The anatomy of a DQG certificate for quartet CoC, (11e, 8o)

The bond length is set to 1.59 Å. H is the Coulomb Hamiltonian of 11 electrons in the 8 natural orbitals of a ⁴B₂ CASSCF/cc-pVDZ solution, with 11 inner orbitals (7 a₁, 2 b₁, 2 b₂) kept full. This finite model is defined by its integrals in double precision, and its lower bounds say nothing about the continuum.

Orbitals (C2v labels; main atomic weights):
1 (a₁): σ; C 2s 77%, Co 3d 14%
2 (a₁): nonbonding σ; Co 3d 64%, C 2p 18%
3 (b₁): π; Co 3d 75%, C 2p 24%
4 (b₂): π; Co 3d 71%, C 2p 28%
5 (b₁): π*; C 2p 67%, Co 3d 24%
6 (a₁): σ; C 2p 53%, Co 4s 27%
7 (a₂): Co 3dδ
8 (b₂): π*; C 2p 68%, Co 3d 29%

The determinant Φ with occupations |22221110⟩ and unpaired spins up lies at −1418.9182 hartree. E is H's lowest quartet eigenvalue, in millihartree (mEh) from there, and −E will be called the correlation energy. Which spin and symmetry blocks of the D, Q and G conditions carry the lower bound, and which squares hold its slack?

Energy bounds are rounded outwards (lower ones down, upper ones up). The gaps and percentages that follow come from the printed numbers, except the channels' shares in Φ and Ψ, which are rounded to add up to 100%.

⟨H⟩ is linear in the one- and two-electron density matrices (the moments), so its minimum under conditions that every state obeys is a lower bound, here certified in interval arithmetic. The minimizing moments are called the optimum. With annihilators a, occupations n = a†a and their total N, ⟨B†B⟩ ≥ 0 for any linear combination B of monomials aa (D), a†a† (Q) or a†a (G). For aaa (T1) or a†aa (T2), the three-electron terms cancel in ⟨B†B + BB†⟩ ≥ 0. T2′ is ⟨B†B + CC†⟩ ≥ 0, where C is of type a†aa and B adds single annihilators to it. The moments are averaged over the quartet (Φ's and Ψ's below, too), and obey the sum rules ⟨S²⟩ = 15/4 and ⟨X(N − 11)⟩ = 0 for X = 1 or a†a. So the 11 electrons form 16 singlet and 39 triplet pairs, and the 5 holes 5/2 and 15/2. The singlet operators are P(p,q) = (a_p↑a_q↓ + a_q↑a_p↓)/√2, P(p,p) = a_p↑a_p↓ and C(p,q) = (a†_p↑a_q↑ + a†_p↓a_q↓)/√2, and the triplets are represented by R(p,q) = a_p↑a_q↑ and M(p,q) = a†_p↑a_q↓. Each condition thus splits into a singlet and a triplet channel, which are matrices with a row for each operator.

Full CI (126 ⁴B₂ functions) gives a state Ψ with the leading weights |22221110⟩ 0.809, |22201112⟩ 0.052, |22112111⟩ 0.039, |22211111⟩ 0.030, |21211211⟩ 0.026, |21122210⟩ 0.014 and occupations 1.994, 1.938, 1.927, 1.780, 1.061, 1.047, 1.013, 0.239. Another quartet lies only about 35 mEh higher, so an optimum may resemble a mixture of states more than Ψ. Ψ proves E ≤ −150.49 and is numerically exact, so a lower bound's gap to that is its own slack. DQG gives E ≥ −189.2 in 0.3 s, a gap of 38.71 mEh, or 26% of the correlation energy.

The multipliers found write H − L = Σ w B†B, with L the bound and w ≥ 0 in mEh, up to the sum rules and the spin average. So in Φ the squares add up to −L = 189.2 mEh. These are the largest, with the leading terms of each normalized B (all such details are uncertified).
block | terms of B that annihilate Φ | its other terms | w | ⟨B†B⟩ in Φ | product
G singlet A₁ | 0.49 C(4,8) − 0.41 C(3,5) + 0.33 C(2,6) + … | 0.32 C(7,7) + 0.25 C(8,4) − 0.23 C(5,3) − 0.20 C(1,1) + 0.19 C(6,2) + … | 1329 | 0.11 | 146
Q singlet A₁ | 0.83 P†(1,1) + 0.42 P†(1,2) + 0.15 P†(2,2) + … | 0.13 P†(8,8) | 563 | 0.016 | 9.01
Q singlet A₁ | 0.80 P†(4,4) − 0.49 P†(7,7) − 0.13 P†(1,1) + … | 0.27 P†(8,8) | 80.6 | 0.075 | 6.05
Q singlet B₁ | 0.90 P†(4,7) + … | 0.37 P†(7,8) | 71.0 | 0.069 | 4.90
That is 88% of the sum.

In Ψ they add up to the gap, and the bound would be exact if every B annihilated Ψ. These are the largest there.
block | terms of B that annihilate Φ | its other terms | w | ⟨B†B⟩ in Ψ | product
G singlet A₁ | 0.49 C(4,8) − 0.41 C(3,5) + 0.33 C(2,6) + … | 0.32 C(7,7) + 0.25 C(8,4) − 0.23 C(5,3) − 0.20 C(1,1) + 0.19 C(6,2) + … | 1329 | 0.010 | 13.3
G triplet A₁ | 0.61 M(4,4) + 0.49 M(3,3) − 0.35 M(4,8) + … | 0.12 M(7,7) − 0.09 M(6,6) + 0.08 M(8,4) − 0.08 M(5,5) + … | 98.7 | 0.028 | 2.76
Q singlet B₁ | 0.90 P†(4,7) + … | 0.37 P†(7,8) | 71.0 | 0.037 | 2.63
G singlet A₂ | 0.62 C(3,8) + 0.47 C(5,8) − 0.45 C(4,5) + … | 0.12 C(7,2) + 0.05 C(8,5) − 0.02 C(8,3) + … | 54.0 | 0.024 | 1.30
That is 52% of the sum.

Each channel's share of those two sums, over all its squares before rounding, and the bound without it:
channel | rows | in Φ | in Ψ | E ≥ without it | factor on the gap
D singlet | 36 | < 1% | < 1% | −189.3 | ×1.00
D triplet | 28 | < 1% | < 1% | −189.2 | ×1.00
Q singlet | 36 | 18% | 24% | −272.3 | ×3.15
Q triplet | 28 | 1% | 7% | −194.4 | ×1.13
G singlet | 64 | 80% | 60% | −1282 | ×29.2
G triplet | 64 | 1% | 9% | −191.9 | ×1.07

Without the G singlet, the optimum violates G, for example on orbitals 5, 8 [π*]. Take B₁ = a†₈↑a₅↑ and B₂ = a†₈↓a₅↓.
rounded mean of | Ψ | optimum
B₁†B₁ = n₅↑(1−n₈↑) = n₅↑ − n₅↑n₈↑ | 0.455 | −0.038
B₂†B₂ = n₅↓(1−n₈↓) = n₅↓ − n₅↓n₈↓ | 0.455 | −0.038
B₁†B₂ = a†₅↑a₈↑a†₈↓a₅↓ = −a†₅↑a†₈↓a₈↑a₅↓ | −0.006 | −0.234
The last column's −0.038 for B₁ is already impossible, and the cross term makes it worse. For B = B₁ + B₂, ⟨B†B⟩ = −0.038 − 0.038 − 2×0.234 = −0.544, against 0.898 in Ψ.

Without the Q singlet, the optimum violates Q, for example on orbital 7 [Co 3dδ]. For B = a†₇↑a†₇↓, B†B = (1−n₇↑)(1−n₇↓) = 1 − n₇↑ − n₇↓ + n₇↑n₇↓ has the rounded mean 0.000 in Ψ, but −0.113 in that optimum.

Without the Q triplet, the optimum violates Q, for example on orbitals 4 [π] and 8 [π*]. For B = a†₄↑a†₈↑, B†B = (1−n₄↑)(1−n₈↑) = 1 − n₄↑ − n₈↑ + n₄↑n₈↑ has the mean 0.012 in Ψ, but −0.026 in that optimum.

Without the G triplet, the optimum violates G, for example on orbitals 3, 4 [π]. Take B₁ = a†₃↑a₃↓ and B₂ = a†₄↑a₄↓.
rounded mean of | Ψ | optimum
B₁†B₁ = (1−n₃↑)n₃↓ = n₃↓ − n₃↑n₃↓ | 0.036 | 0.032
B₂†B₂ = (1−n₄↑)n₄↓ = n₄↓ − n₄↑n₄↓ | 0.049 | 0.028
B₁†B₂ = a†₃↓a₃↑a†₄↑a₄↓ = a†₃↓a†₄↑a₄↓a₃↑ | −0.006 | −0.042
In the last column the cross term's size exceeds the Cauchy–Schwarz limit √(0.032×0.028) = 0.030. For B = B₁ + B₂, ⟨B†B⟩ = 0.032 + 0.028 − 2×0.042 = −0.024, against 0.073 in Ψ.

Dropping a single symmetry block of G gives these lower bounds, and factors on the gap.
symmetry | rows | singlet | triplet
A₁ | 18 | −1273 (×29.0) | −191.8 (×1.07)
A₂ | 14 | −201.1 (×1.31) | −189.2 (×1.00)
B₁ | 16 | −195.6 (×1.17) | −189.2 (×1.00)
B₂ | 16 | −197.8 (×1.22) | −189.2 (×1.00)

Adding three-index channels to DQG, one at a time:
added | rows | E ≥ | gap closed | seconds
T1 doublet | 168 | −184.0 | 13% | 0.4
T1 quartet | 56 | −189.2 | 0% | 0.2
T2′ doublet | 520 | −166.25 | 59% | 1.8
T2′ quartet | 224 | −187.2 | 5.2% | 0.5
all four | 968 | −164.83 | 63% | 2.8